Two strictly correlated electrons in a Gaussian cloud with a dome-shaped core

In continuous three-dimensional space, two electrons have a density ρ that is the sum of a part ∝ √(1 − r²/4) for r < 2, holding 1.2, and a part ∝ exp(−r²/25), holding 0.8. Pairs at distance d repel with w = 1/d. V is the least mean repulsion of any plan, a joint distribution of the two positions with density ρ.

Bounds on the repulsion are rounded outwards (lower ones down, upper ones up). Gaps come from the printed numbers.

The distance is at most r₁ + r₂, with equality on opposite sides of the centre. Its mean is therefore at most ∫rρ ≈ 1.2·1.358 + 0.8·5.642 ≈ 6.143, and as w is falling and convex, V ≥ w(∫rρ) ≥ 0.162. Placing the second electron at −r₁ gives V ≤ ∫ρ/(4r) ≤ 0.300. Convexity also makes it best to match small radii with large ones, since swapping partners brings two distances closer together whenever one pair has both larger radii. With N(r) the mean number within r, the optimal plan has N(r₁) = t and N(r₂) = 2 − t, for t uniform in (0, 1). The two radii meet at r = 1.74.

To bound its energy, cut t into K equal slices. Since w is convex, a pair's mean repulsion in a slice is at least w at its mean distance (Jensen), and at most the chord of w there, drawn across all distances that the positions' ranges allow (w at the least, if they are unbounded). For K = 5, with the chords from unrounded radii:
t | inner radius | outer radius | mean distance | repulsion ≥ | ≤
0 to 0.2 | 0 to 0.939 | 7.17 to ∞ | 0.698 + 8.84 | 0.1048 | 0.1396
0.2 to 0.4 | 0.939 to 1.20 | 5.44 to 7.17 | 1.0797 + 6.2567 | 0.1363 | 0.1389
0.4 to 0.6 | 1.20 to 1.40 | 3.89 to 5.44 | 1.306 + 4.677 | 0.1671 | 0.1708
0.6 to 0.8 | 1.40 to 1.58 | 1.94 to 3.89 | 1.490 + 2.881 | 0.2287 | 0.2430
0.8 to 1 | 1.58 to 1.74 | 1.74 to 1.94 | 1.6583 + 1.8325 | 0.2864 | 0.2873

Averaging over the slices, with the last upper bound standing for V in gap/V:
K | V ≥ | V ≤ | gap/V | time
1 | 0.162 | 0.575 | 222% | <0.01 s
2 | 0.179 | 0.240 | 33% | <0.01 s
5 | 0.18466 | 0.19592 | 6.0% | 0.01 s
20 | 0.18602 | 0.18713 | 0.60% | 0.04 s
100 | 0.186115 | 0.186220 | 0.056% | 0.2 s
500 | 0.1861219 | 0.1861341 | 0.0066% | 1 s

The dual certificate is the Kantorovich potential u, with u′(r) = w′(r + f), where f is the partner's radius, and u(∞) = 0. Then u(r₁) + u(r₂) − w(d) is greatest on the plan, where it equals 0.371, so V = ∫ρu − 0.371. Uncertified values:
r | N(r) | f | w(r + f) | u(r) | u(f)
0.34 | 0.010 | 11.64 | 0.083 | 0.369 | 0.085
0.58 | 0.049 | 9.58 | 0.098 | 0.367 | 0.102
0.85 | 0.151 | 7.735 | 0.116 | 0.364 | 0.123
1.1 | 0.313 | 6.13 | 0.138 | 0.360 | 0.149
1.3 | 0.492 | 4.74 | 0.166 | 0.355 | 0.181
1.4 | 0.597 | 3.92 | 0.188 | 0.352 | 0.207
1.5 | 0.711 | 2.818 | 0.232 | 0.348 | 0.254
1.7 | 0.950 | 1.78 | 0.287 | 0.332 | 0.325
1.8 | 1.067 | 1.69 | 0.287 | 0.324 | 0.333
2.9 | 1.296 | 1.49 | 0.228 | 0.250 | 0.348
5.4 | 1.595 | 1.21 | 0.151 | 0.164 | 0.357
7.7 | 1.847 | 0.855 | 0.117 | 0.124 | 0.364